An electron and a repulsive charge in a hard sphere with a tetrahedral field

In atomic units and without spin, H = ½p² + 1/r + 70(x²z − y²z) in the continuum ball r < 1, with ψ = 0 at its wall. Enclose E, the lowest level with L_z ≡ 1 mod 2 and even parity in y. Levels are counted within that sector.

Bounds are rounded outwards (lower ones and floors down, upper ones up). Gaps come from the printed numbers.

Split off U = 70(x²z − y²z), which is at least −26.95 in the ball. The rest separates, and local energies bound its first levels:
level | orbital (m) | at least | with U = −26.95
1 | 2p (1) | 11.92 | −15.03
2 | 3d (1) | 18.23 | −8.72
3 | 4f (1) | 25.92 | −1.03
4 | 4f (3) | 25.92 | −1.03
5 | 3p (1) | 32.17 | 5.22
6 | 5g (1) | 34.91 | 7.96
7 | 5g (3) | 34.91 | 7.96
8 | 4d (1) | 43.38 | 16.43
9 | 6h (1) | 45.15 | 18.20
10 | 6h (3) | 45.15 | 18.20
11 | 6h (5) | 45.15 | 18.20
12 | 5f (1) | 56.11 | 29.16

Try f = r(1 − r)Y(1, 1), where Y(ℓ, m) are normalized spherical harmonics with Condon–Shortley signs, taken real and going as cos mφ.
  (x²z − y²z)Y(1, 1) = r³[(2√5/35)Y(2, 1) + (√210/105)Y(4, 3) − (√30/105)Y(4, 1)], and ⟨r³⟩ = 7/24.
With ⟨½p²⟩ = 21/2 and ⟨1/r⟩ = 7/4, E ≤ 10.5 + 1.75 ≤ 12.25, and the variance is 51.28. Temple's bound E ≥ ⟨H⟩ − variance/(ρ − ⟨H⟩) needs a floor ρ under level 2 but above ⟨H⟩, and −8.72 is too low.

To raise it, replace U by sU − 26.95(1 − s), so that every level rises with s. A floor ρ for one level then stays valid at larger s. There, each negative root of (H − ρ)v = μ(H − ρ)²v in a basis gives a floor ρ + 1/μ for one of the levels below (Lehmann). With 308 polynomials, and each s chosen beforehand from their Ritz values:
s | floor used | new floors, from level 1 | seconds, given the matrices
0.35 | 29.16 for level 12 | −5.78, 0.60, 8.25, 8.47, 14.30, 17.41, 17.50, 25.47, 27.59, 27.71, 27.85 | 0.03
0.4 | 27.59 for level 9 | −4.49, 1.92, 9.55, 9.84, 15.54, 18.76, 18.87, 26.71 | 0.03
0.65 | 26.71 for level 8 | 1.84, 8.44, 15.95, 16.70, 21.64, 25.52, 25.74 | 0.03
0.8 | 25.52 for level 6 | 5.55, 12.32, 19.72, 20.84, 25.21 | 0.03
0.9 | 25.21 for level 5 | 7.98, 14.89, 22.21, 23.60 | 0.03
1 | 22.21 for level 3 | 10.38, 17.45 | 0.02
With ρ = 17.45 as the floor for level 2, the single function f gives about 12.250 − 51.28/5.2, so E ≥ 2.3. Three orthogonal functions, each normalized, do better:
function | row of H | row of H² | coefficient
r(1 − r)Y(1, 1) | 12.250, 2.939, 3.380 | 201.34, 109.12, 193.31 | 10
r²(1 − r)Y(2, 1) | 2.939, 19.500, 0 | 109.12, 553.39, 28.92 | −2
r⁴(1 − r)Y(4, 3) | 3.380, 0, 40.300 | 193.31, 28.92, 2561.31 | −1
That mixture has ⟨H⟩ ≈ 1158.14/105 ≈ 11.030, ⟨H²⟩ ≈ 16793.55/105 ≈ 159.94 and variance 38.3, so 5.0 ≤ E ≤ 11.1.

Lehmann's lower bound is Temple's for the best mixture. Here it and Ritz's upper bound use polynomials in r, x, y and z that vanish at the wall, and Δ ≈ 7.08 is the distance to level 2.
degree | functions | Lehmann from 17.45 | Ritz | gap/Δ | seconds, given the matrices
2 | 1 | 2.3 | 12.3 | 1.4 | 0.003
3 | 3 | 7.9 | 11.2 | 0.47 | 0.003
4 | 7 | 8.9 | 11.0 | 0.30 | 0.003
5 | 13 | 9.58 | 10.54 | 0.14 | 0.003
6 | 22 | 10.29 | 10.41 | 0.017 | 0.003
8 | 50 | 10.349 | 10.384 | 0.0049 | 0.004
10 | 95 | 10.38014 | 10.38091 | 1.1e-4 | 0.007
12 | 161 | 10.380821 | 10.380869 | 6.8e-6 | 0.02
15 | 308 | 10.38086678 | 10.38086695 | 2.4e-8 | 0.05
The first floor, −8.72, is below E itself.

The best function has ⟨x²z − y²z⟩ ≈ −0.0450 (f has 0), and its largest weights are 0.8369 on Y(1, 1), 0.1347 on Y(2, 1), 0.0159 on Y(4, 3), 0.0048 on Y(3, 3) and 0.0029 on Y(3, 1) (uncertified).

Scaling the applied field:
factor | steps in s | level 2's floor before | after | lower | upper
0.1 | 1 | 15.53 | 18.22 | 11.9115 | 11.9116
0.3 | 2 | 10.14 | 18.15 | 11.7907 | 11.7908
0.7 | 4 | −0.64 | 17.82 | 11.1779 | 11.1780
1 | 6 | −8.72 | 17.45 | 10.3808 | 10.3809
1.3 | 6 | −16.81 | 13.71 | 9.2877 | 9.2878